Two protons and two neutrons in the 0g9/2 shell with pairing and a hexadecapole force: bounds on the lowest I = 0, T = 0 level

Two protons and two neutrons occupy one j = 9/2 orbit, a finite basis of 20 states, as in the simplest model of ⁸⁴Mo on a ⁸⁰Zr core. In MeV,
H = −2 n₀ − 0.6 n₁ − 0.02 n₂ + 0.4 n₃ + 0.41 n₄ + 0.02 n₅ − 0.38 n₆ − 0.26 n₇ + 0.43 n₈ − 0.13 n₉,
where n_J counts the pairs of angular momentum J = 0, …, 9 (isospin 1 for even J, 0 for odd). The pair energies are those of a hexadecapole–hexadecapole attraction, rounded, with a further 1 MeV of attraction for J = 0. Bound E, the lowest of the three levels with total spin I = 0 and isospin T = 0.

Bounds are rounded outwards (lower ones down, upper ones up), and the certificate's collected terms down. Gaps and percentages come from the printed numbers.

⟨H⟩ depends only on the mean n_J ≥ 0, so minimizing it under any conditions that every state obeys bounds E from below. There are 4·3/2 = 6 pairs, so E ≥ 6·(−2) = −12. Written as a sum over pairs, T² fixes Y = n₀ + n₂ + n₄ + n₆ + n₈ at T(T + 1)/2 + 3·4·2/8 = 3. Likewise I² fixes X = 2 n₁ + 6 n₂ + 12 n₃ + 20 n₄ + 30 n₅ + 42 n₆ + 56 n₇ + 72 n₈ + 90 n₉ at I(I + 1) + 4·2·j(j + 1) = 198. These sum rules give −6.78, at n₀ = 3, n₁ = 9/11 and n₉ = 24/11.

The square of the rank-k multipole operator (k = 2, …, 9) can't be negative. Recoupled into pairs, it is G_k = 4 + 2 Σ R_k(J) n_J ≥ 0, with R_k(J) = −10(−1)^J{9/2 9/2 J; 9/2 9/2 k} (a 6j symbol). The isovector one (k ≥ 1) is G′_k = 12 + 2 (Σ_(J even) − 3 Σ_(J odd)) R_k(J) n_J ≥ 0. The SO(5) quasi-spin Casimir gives n₀ = [(4 − v)(22 − v)/4 + t(t + 1)]/10 at seniority v and reduced isospin t. State counting allows (v, t) = (0, 0) and (4, 0), with n₀ = 11/5 and 0, so n₀ ≤ 11/5.

Of these 18 inequalities the minimum violates five. Each step imposes the violated one that raises the bound most. Only the closest runners-up are named, and bounds come from the unrounded minima.
1. G₇ = 4 − (43758 n₀ − 5746 n₁ − 21216 n₂ + 11424 n₃ + 11288 n₄ − 19176 n₅ + 12597 n₆ − 4603 n₇ + 927 n₈ − 81 n₉)/21879 is −1.78 there. Imposing G₇ ≥ 0 gives E ≥ −5.66, at n₀ ≈ 2.48, n₂ ≈ 0.516, n₇ ≈ 2.21 and n₉ ≈ 0.791. In its place, n₀ ≤ 11/5 would give −5.66, G₃ (which was −2.0) would give −6.25 and G₉ (which was −0.66) would give −6.45.
2. Imposing n₀ ≤ 11/5 gives E ≥ −5.46, at n₀ = 11/5, n₁ ≈ 1.047, n₂ ≈ 0.3743, n₆ ≈ 0.4257 and n₉ ≈ 1.953. In its place, G₉ (which was −1.5) would give −5.61 and G₃ (which was −2.0) would give −5.61.
3. G₃ = 4 − (6006 n₀ + 4550 n₁ + 2093 n₂ − 555 n₃ − 2429 n₄ − 2709 n₅ − 1120 n₆ + 1568 n₇ + 2940 n₈ − 1764 n₉)/3003 is −0.941 there. Imposing G₃ ≥ 0 gives E ≥ −5.35, at n₀ = 11/5, n₁ ≈ 0.801, n₂ ≈ 0.128, n₅ ≈ 0.509, n₆ ≈ 0.672 and n₉ ≈ 1.69. In its place, G₅ (which was −0.95) would give −5.45.
4. G₅ = 4 − (858 n₀ + 338 n₁ − 247 n₂ − 387 n₃ − 17 n₄ + 339 n₅ + 104 n₆ − 376 n₇ + 204 n₈ − 36 n₉)/429 is −1.38 there. Imposing G₅ ≥ 0 gives E ≥ −5.25, at n₀ = 11/5, n₁ ≈ 0.155, n₅ ≈ 0.733, n₆ = 4/5, n₇ ≈ 1.41 and n₉ ≈ 0.701.
5. G₉ = 4 − (92378 n₀ − 75582 n₁ + 50388 n₂ − 27132 n₃ + 11628 n₄ − 3876 n₅ + 969 n₆ − 171 n₇ + 19 n₈ − n₉)/46189 is −0.0964 there. Imposing G₉ ≥ 0 gives E ≥ −5.23, at n₀ ≈ 2.18, n₁ ≈ 0.190, n₅ ≈ 0.712, n₆ ≈ 0.820, n₇ ≈ 1.38 and n₉ ≈ 0.716.
Now all 18 hold, and G₇ and n₀ ≤ 11/5 are no longer tight. For a certificate, subtract the conditions with rounded multipliers, collect terms, and give all 6 pairs the lowest coefficient:
H ≥ H − 0.414 G₃ − 0.253 G₅ − 0.177 G₉ + 0.256 (Y − 3) + 0.00377 (X − 198)
≥ −4.891 − 0.056 n₀ − 0.056 n₁ + 0.594 n₂ + 0.036 n₃ + 0.441 n₄ − 0.056 n₅ − 0.056 n₆ − 0.056 n₇ + 1.483 n₈ − 0.056 n₉
≥ −4.891 − 6·0.056 ≥ −5.23.
Leaving out one group at a time, the linear program falls to −5.66 without the odd-rank G_k, and can spare seniority, the G′_k or the even-rank G_k.

Trial states in this sector bound E from above. The one of seniority 0, with n_J ≈ 2.20, 0.16, 0.09, 0.38, 0.16, 0.60, 0.24, 0.82, 0.31, 1.04, gives E ≤ −4.57. One of greatest G₂, with n_J ≈ 1.19, 0.76, 1.63, 0.22, 0.18, 0.01, 0.004, 0.002, 4×10⁻⁵, 2.00, gives E ≤ −2.97. The best I = 0, T = 0 vector in 145 determinants (40 ms), with n_J ≈ 2.14, 0.29, 0.08, 0.16, 0.32, 0.50, 0.33, 0.99, 0.12, 1.06, gives E ≤ −4.72. The best vector's excess of 0.51 MeV over −5.23 comes from the certificate's terms (multiplier times value in the unrounded state), led by 1.539·0.123 for n₈ (37%), 0.497·0.321 for n₄ (31%), 0.65·0.0814 for n₂ (10%), 0.253·0.111 for G₅ (6%) and 0.414·0.0660 for G₃ (5%). The other 11% is rounding and smaller terms.

For O of the form a†a†a† (T1) or a†a†a (T2), the three-body terms of O†O + OO† ≥ 0 cancel, which leaves 49 matrix conditions on the n_J, of size ≤ 10. Step 5 violates 13, above all T2 at rank 5/2 and isospin 1/2. That one implies −60 n₀ + 41 n₁ + 53 n₂ + 158 n₃ + 44 n₄ − 25 n₅ + 28 n₆ + 62 n₇ + 3 n₈ + 25 n₉ ≥ 0, where step 5 has −14, and this cut alone gives −5.19. With all 49, a minimum (uncertified) has n_J ≈ 2.16, 0.23, 0.09, 0.15, 0.00, 0.57, 0.75, 1.10, 0.00, 0.94.
conditions | E ≥ | gap | time
sum rules | −6.78 | 44% | <1 ms
linear program | −5.23 | 11% | 3 ms
+ T1 | −5.23 | 11% | 40 ms
+ T2 | −5.09 | 7.9% | 0.1 s
Gaps to the upper bound are shares of the 4.70 MeV of binding below −0.02, the mean energy of all T = 0 states. So −5.09 ≤ E ≤ −4.72 MeV, with the lower bound from the T2 row, whose own certificate isn't printed.

For 4 nucleons and I = 0, each isospin has its own value of Y, and so its own two lower bounds and upper bound:
T | levels | linear program | + T1, T2 | E ≤
0 | 3 | −5.23 | −5.09 | −4.72
2 | 2 | −3.61 | −3.55 | −3.41
This proves that T = 0 lies lowest, by at least 1.17 MeV.